Combining N-representability conditions on a budget: 8 electrons in 8 orbitals of methyl vinyl ether with its C4–H9 and C4–H10 bonds stretched to 2.35 Å

Methyl vinyl ether (C₃H₆O, SMILES COC=C, with its heavy atoms numbered from the left), with its C4–H9 and C4–H10 bonds stretched from 1.07 to 2.35 Å. Bond lengths in Å: C3–C4 1.32. We keep 8 electrons in 8 atom-centred combinations of RHF/6-31G* orbitals, and freeze the other 24. They are 1 = sp(C3→C4), 2 = sp(C4→C3), 3 = sp(C4), 4 = pz(C3), 5 = pz(C4), 6 = p(C4), 7 = s(H9), 8 = s(H10).

H = Σ h_pq E_pq + ½ Σ (pq|rs)(E_pq E_rs − δ_qr E_ps), where E_pq = a_p†a_q + b_p†b_q, and a and b annihilate up and down electrons. Our bounds are for this finite model, defined by these rounded integrals, with h_pq = h_qp, (pq|rs) = (qp|rs) = (rs|pq) and all others zero. Repulsion integrals under 5 were replaced by their mean field. All energies are in millihartree.
h11 = −3088, h22 = −3471, h33 = −3249, h44 = −2605, h55 = −3158, h66 = −3172, h77 = −1875, h88 = −1864, h12 = −686, h13 = −60, h16 = −6, h17 = 3, h18 = −8, h23 = −115, h26 = −9, h27 = −1, h28 = 17, h36 = 4, h37 = −25, h38 = −23, h45 = −154, h67 = −21, h68 = 21, h78 = −10
(11|11) = 855, (11|22) = 565, (11|33) = 350, (11|44) = 634, (11|55) = 417, (11|66) = 410, (11|77) = 181, (11|88) = 182, (22|22) = 844, (22|33) = 539, (22|44) = 415, (22|55) = 622, (22|66) = 616, (22|77) = 215, (22|88) = 215, (33|33) = 653, (33|44) = 282, (33|55) = 551, (33|66) = 560, (33|77) = 246, (33|88) = 247, (44|44) = 622, (44|55) = 340, (44|66) = 327, (44|77) = 165, (44|88) = 164, (55|55) = 604, (55|66) = 544, (55|77) = 219, (55|88) = 219, (66|66) = 608, (66|77) = 238, (66|88) = 236, (77|77) = 628, (77|88) = 134, (88|88) = 631
(12|12) = 18, (13|13) = 20, (14|14) = 80, (23|23) = 28, (25|25) = 74, (26|26) = 67, (35|35) = 86, (36|36) = 94, (45|45) = 7, (56|56) = 31
(11|12) = 32, (11|13) = −79, (11|17) = −9, (11|18) = −6, (11|23) = 26, (11|67) = 11, (11|68) = −13, (22|12) = 32, (22|13) = −12, (22|17) = −5, (22|23) = 32, (22|27) = 7, (22|37) = −5, (22|38) = −6, (22|45) = 6, (22|67) = 24, (22|68) = −24, (33|12) = −14, (33|13) = 45, (33|23) = −35, (33|27) = 5, (33|37) = −8, (33|38) = −8, (33|45) = −12, (33|67) = 14, (33|68) = −13, (44|12) = 7, (44|13) = −55, (44|17) = −5, (44|23) = 23, (44|45) = −7, (44|67) = 7, (44|68) = −9, (55|12) = 7, (55|13) = 12, (55|23) = 20, (55|27) = 5, (55|37) = −5, (55|38) = −6, (55|67) = 17, (55|68) = −16, (66|13) = 14, (66|23) = 17, (66|27) = 5, (66|38) = −5, (66|67) = 19, (66|68) = −18, (77|13) = 10, (77|23) = −8, (77|26) = −12, (77|36) = −38, (77|37) = −12, (77|67) = 7, (77|78) = 8, (88|13) = 10, (88|16) = 5, (88|23) = −8, (88|26) = 11, (88|36) = 38, (88|38) = −12, (88|68) = −5, (88|78) = 8
(12|13) = −7, (12|23) = 7, (12|45) = 7, (13|23) = −14, (14|15) = 10, (14|24) = 7, (14|25) = 25, (14|34) = −11, (14|35) = 13, (15|25) = 7, (15|35) = 8, (16|36) = 7, (24|25) = 10, (24|35) = 6, (25|35) = 47, (26|27) = 5, (26|28) = −5, (26|36) = 45, (34|35) = −9

What is the best lower bound on the energy E of the lowest singlet that we can find, if the conditions that we add to P, Q and G may cost 6000 in all? The variational 2-RDM (two-electron reduced density matrix) lower bound, or bootstrap, is a semidefinite program. Its unknowns are the one- and two-body moments (expectation values), and it minimizes ⟨H⟩ under conditions that the true state meets. The moments that it finds, the minimizer, need not be those of any state. They can be taken real, and averaged over spin rotations and the changes of orbitals' signs that leave H unchanged. We start with the sum rules ⟨N⟩ = 8, ⟨E_pq N⟩ = 8⟨E_pq⟩ and ⟨S²⟩ = 0, and with ⟨O†O⟩ ≥ 0 for every O that removes two electrons (the P condition), adds two (Q) or moves one (G).

For orbital 1, say, α1 = a1†a1, β1 = b1†b1, α1′ = 1 − α1, n1 = E11, m1 = 2 − n1, q1 = n1 − 1, S1 is its spin, and s1 projects on single occupation. A configuration lists the number of electrons in each orbital. The upper bound comes from a trial state, here the lowest singlet eigenvector, at −14511.297. Its main configurations, with their weights rounded down, are 11211011 16.5%, 11111111 11.4%, 20211011 6.8%, 02211011 6.3%, 20111111 4.5%, 02111111 4.4%. Numbers are computed in floating point unless they are called proved. Proved bounds are rounded outwards. Unproved energies and gains can be off by 1 in their last digit, as we round them so that they add up. Working uses the printed numbers, an expectation value given without working uses the unrounded moments, and a 0 may be a small number rounded.

P, Q and G give −14539.199, which leaves a gap of 27.902. We show a few of the moments, rounded, in units of 10⁻³. We mostly pick ones that differ a lot from the trial state's, or that a test below depends on.
moment | meaning | trial state | minimizer
q5 | excess electrons in pz(C4) | 32 | 12
s4 | pz(C3) singly occupied | 663 | 680
S5·S6 | spin correlation of pz(C4) and p(C4) | 28 | 64
S5·S8 | spin correlation of pz(C4) and s(H10) | −35 | −72
E32 | an electron from sp(C4→C3) to sp(C4) | 32 | 35
E54q6 | an electron from pz(C3) to pz(C4), times excess electrons in p(C4) | −475 | −513
E43E53 | electrons from sp(C4) to pz(C3) and from sp(C4) to pz(C4) | 24 | 82
Against the trial state, the minimizer changes the terms of H that move no electrons by −28.65. Among the others, it saves most on moving an electron from sp(C4→C3) to sp(C4) (−4.44), then two electrons from sp(C4→C3) and sp(C4) to p(C4) (−3.95), then a pair from sp(C4) to pz(C4) (−3.51).

Erdahl's T1 condition is ⟨O†O + OO†⟩ ≥ 0 for any sum O of products of three annihilators. The three-body terms cancel. T2 is like T1, but for products of a creator followed by two annihilators. The negative eigenvalues of the whole T1 matrix, over spin orbitals, add up to −1011 in those units, with most weight on products of the orbitals 456 (4%), 568 (3%), 567 (3%) and 368 (3%). Those of T2 add up to −4595, led by 6†67 (1%), 6†68 (1%), 5†45 (1%) and 3†38 (1%).

To find the numbered tests, we scan thousands of simple inequalities at the minimizer, and pick a few that it breaks, favouring short ones with a large estimated gain.

(1) This tests the amplitude for moving two electrons from sp(C4) to pz(C3) and pz(C4) with the T1 operators u = a4b4a5 and v = a3b3a4, writing (u,v) for ⟨u†v + vu†⟩.
(u,u) = ⟨α4β4α5 + α4′β4′α5′⟩ = ⟨½ − ½ s4 + ½ q4q5⟩ = 500 − ½(680) + ½(−319) = 0.5
(v,v) = ⟨α3β3α4 + α3′β3′α4′⟩ = ⟨½ − ½ s3 + ½ q3q4⟩ = 500 − ½(408) + ½(10) = 301
(u,v) = ⟨−a5†b4†b3a3⟩ = ⟨−½ E43E53⟩ = −½(82) = −41
For O = 10u + v, (O,O) = 100(0.5) + 301 + 20(−41) = −469, which is impossible. The trial state gives 192.

(2) X = −q4 − q5, or 2 less the electrons in pz(C3) and pz(C4), takes integer values, so X² ≥ X.
⟨X⟩ = ⟨−q4 − q5⟩ = −(−31) − 12 = 19
⟨X²⟩ = ⟨2 − s4 − s5 + 2 q4q5⟩ = 2000 − 680 − 675 + 2(−319) = 7
⟨½X(X − 1)⟩ = ½(7) − ½(19) = −6, which is impossible. The trial state gives 3.2.

(3) This tests the amplitude for moving an electron from pz(C3) to pz(C4) with the T1 operators u = a4a5b6, v = a4b4a6 and w = a4b5a6.
(u,u) = ⟨α4α5β6 + α4′α5′β6′⟩ = ⟨¼ + ¼ q4q5 + ¼ q4q6 + ¼ q5q6 + ⅓ S4·S5 − ⅓ S4·S6 − ⅓ S5·S6⟩ = 250 + ¼(−319) + ¼(20) + ¼(−23) + ⅓(−490) − ⅓(−42) − ⅓(64) ≈ −1.2, which is already impossible
(v,v) = ⟨α4β4α6 + α4′β4′α6′⟩ = ⟨½ − ½ s4 + ½ q4q6⟩ = 500 − ½(680) + ½(20) = 170
(w,w) = ⟨α4β5α6 + α4′β5′α6′⟩ = ⟨¼ + ¼ q4q5 + ¼ q4q6 + ¼ q5q6 − ⅓ S4·S5 + ⅓ S4·S6 − ⅓ S5·S6⟩ = 250 + ¼(−319) + ¼(20) + ¼(−23) − ⅓(−490) + ⅓(−42) − ⅓(64) = 297.5
(u,v) = ⟨−a5†b6†b4a6⟩ = ⟨−⅙ E54 − ⅙ E54q6 − ⅓ E64E56⟩ = −⅙(894) − ⅙(−513) − ⅓(−200) ≈ 3.2
(u,w) = ⟨−a5†b6†b5a6⟩ = ⟨⅔ S5·S6⟩ = ⅔(64) ≈ 43
(v,w) = ⟨−b5†b4 + b5†b4α4 + b5†b4α6⟩ = ⟨⅓ E54 − ½ E54m4 + ⅓ E54q6 + ⅙ E64E56⟩ = ⅓(894) − ½(468) + ⅓(−513) + ⅙(−200) ≈ −140
For O = 5u − v − w, (O,O) = 25(−1.2) + 170 + 297.5 − 10(3.2) − 10(43) + 2(−140) = −304.5, which is impossible. The trial state gives 173.

T2′ extends T2 by letting each of its two squares add its own single annihilators, on any of the same orbitals, to O.
(4) This tests the amplitude for moving two electrons from sp(C4) to pz(C3) and pz(C4) with the T2′ operators u = q4a3, v = q5a3 and w = E35a4.
(u,u) = ⟨1 − s4⟩ = 1000 − 680 = 320
(v,v) = ⟨1 − s5⟩ = 1000 − 675 = 325
(w,w) = ⟨½ − ½ q3q4 − ½ q3q5 + ½ q4q5 − 2 S3·S5⟩ = 500 − ½(10) − ½(−17) + ½(−319) − 2(69) = 206
(u,v) = ⟨q4q5⟩ = −319
(u,w) = ⟨−½ E43E53⟩ = −½(82) = −41
(v,w) = ⟨−½ E43E53⟩ = −½(82) = −41
For O = 3u + 3v + w, (O,O) = 9(320) + 9(325) + 206 + 18(−319) + 6(−41) + 6(−41) = −223, which is impossible. The trial state gives 172.

Braces limit O to some orbitals. Three sets in braces give the orbitals for each of O's three factors. Doublet or quartet limits O to that spin. We can ask that a few orbitals have a positive reduced density matrix, with only the electron numbers and spins that the other orbitals can complete. Its higher moments are new unknowns, shared with any other condition on those orbitals. Three-positivity is ⟨O†O⟩ ≥ 0 for every O with terms of degree one and three, with the three-body moments as new unknowns.
A condition's cost is its number of Lagrange multipliers: one for an equation or inequality, and r(r + 1)/2 for each spin block with r rows, which makes 6304 for P, Q and G. Its least eigenvalue is that of its matrix at the current minimizer, in the moments' units, with a row for each distinct product of operators. Its gain is the rise in the bound when we add it and solve again. A density matrix has a row for each allowed state. Higher moments are chosen to make the least eigenvalue as large as possible, even where kept conditions share them.
These are the candidates, each tried on its own. Some come from the tests. The others are of types drawn at random, with any orbitals picked from many choices for a large estimated gain, at this minimizer or at the one with another candidate added.
condition | cost | least eigenvalue | gain
(a) T1 on {4,5,6} | 37 | −18 | 1.102
(b) (1) for every choice of orbitals | 336 | – | 0.443
(c) T1 on {1,2,3,6,8} | 875 | −10 | 4.377
(d) density matrix of {3,6,7,8} | 945 | −0.37 | 3.088
(e) three-positivity on {3,4,5} | 1094 | −21 | 3.946
(f) quartet T2 on {3,4,6,7,8}†{6,7,8}{1,3,4,7,8} | 1830 | −19 | 3.421
(g) doublet T2 on {1,2,3,6,7}†{6,8}{3,6,7,8} | 1830 | −9.2 | 1.498
(h) T1 on {1,2,3,4,5,6} | 2695 | −19 | 7.387

Do the gains add? We try some pairs.
conditions | cost | sum of their gains | gain together
(a) and (b) | 373 | 1.545 | 1.212
(a) and (c) | 912 | 5.479 | 4.779
(a) and (d) | 982 | 4.190 | 3.978
(a) and (g) | 1867 | 2.600 | 2.533
(b) and (c) | 1211 | 4.820 | 4.435
(b) and (d) | 1281 | 3.531 | 3.490
(b) and (e) | 1430 | 4.389 | 3.946
(b) and (g) | 2166 | 1.941 | 2.032
(c) and (e) | 1969 | 8.323 | 8.043
(d) and (g) | 2775 | 4.586 | 3.755
(f) and (g) | 3660 | 4.919 | 3.949
(f) and (h) | 4525 | 10.808 | 9.889
Of these pairs, (f) and (g) overlap most, by 0.970. (b) and (g) help each other most, by 0.091.

These are all the combinations that fit the budget and leave no room for another candidate.
conditions | cost | sum of their gains | gain together
(a), (b), (c), (d), (e) and (f) | 5117 | 16.377 | 10.741
(a), (b), (c), (d), (e) and (g) | 5117 | 14.454 | 10.473
(a), (b), (c), (d), (e) and (h) | 5982 | 20.343 | 13.375
(a), (b), (c), (d), (f) and (g) | 5853 | 13.929 | 8.198
(a), (b), (c), (f) and (h) | 5773 | 16.730 | 11.145
(a), (b), (c), (g) and (h) | 5773 | 14.807 | 9.383
(a), (b), (d), (f) and (h) | 5843 | 15.441 | 11.212
(a), (b), (d), (g) and (h) | 5843 | 13.518 | 11.058
(a), (b), (e), (f) and (g) | 5127 | 10.410 | 7.362
(a), (b), (e), (f) and (h) | 5992 | 16.299 | 11.119
(a), (b), (e), (g) and (h) | 5992 | 14.376 | 10.524
(a), (c), (e), (f) and (g) | 5666 | 14.344 | 9.827
(a), (d), (e), (f) and (g) | 5736 | 13.055 | 8.364
(b), (c), (e), (f) and (g) | 5965 | 13.685 | 9.811
We keep (a), (b), (c), (d), (e) and (h). Adding up the separate gains would have made the same choice.

The gap is now 14.527. What is still wrong with the minimizer?
moment | meaning | trial state | minimizer
S4·S6 | spin correlation of pz(C3) and p(C4) | −31 | −67
S5·S6 | spin correlation of pz(C4) and p(C4) | 28 | 58
S5·S8 | spin correlation of pz(C4) and s(H10) | −35 | −62
E32 | an electron from sp(C4→C3) to sp(C4) | 32 | 40
E62E63 | electrons from sp(C4→C3) to p(C4) and from sp(C4) to p(C4) | −3 | −42
Against the trial state, the minimizer changes the terms of H that move no electrons by −13.22. Among the others, it saves most on moving two electrons from sp(C4→C3) and sp(C4) to p(C4) (−3.50), then an electron from sp(C4→C3) to sp(C4) (−3.45), then a pair from sp(C4) to pz(C4) (−1.63).

The negative eigenvalues of T1 add up to −357, led by 127 (3%), 367 (3%), 368 (3%) and 467 (2%). Those of T2 add up to −1815, led by 5†45 (1%), 4†45 (1%), 6†12 (1%) and 7†78 (1%).

Leaving out each addition in turn would lose 0.000, 0.000, 0.987, 2.343, 1.444 and 2.989. So (1) for every choice of orbitals, for one, could now be dropped. For comparison, P, Q and G would leave 9.912 with all of T1 at a cost of 15792, or 1.155 with all of T2′ at a cost of 164856.

For the conditions that we kept, the Lagrange multipliers write H as a constant plus terms with nonnegative expectation values (a sum-of-squares certificate, too long to print). Rounding them and the trial state, checking in exact arithmetic and rounding the result outwards proves −14525.825 ≤ E ≤ −14511.296.
Evaluating the certificate in the trial state shows where the remaining gap is, rounded so as to add up: 1.062 in P, 1.550 in Q, 5.290 in G, 1.308 in T1 on {1,2,3,6,8}, 0.684 in the density matrix of {3,6,7,8}, 1.052 in three-positivity on {3,4,5} and 3.581 in T1 on {1,2,3,4,5,6}. The other conditions have under 0.001 each.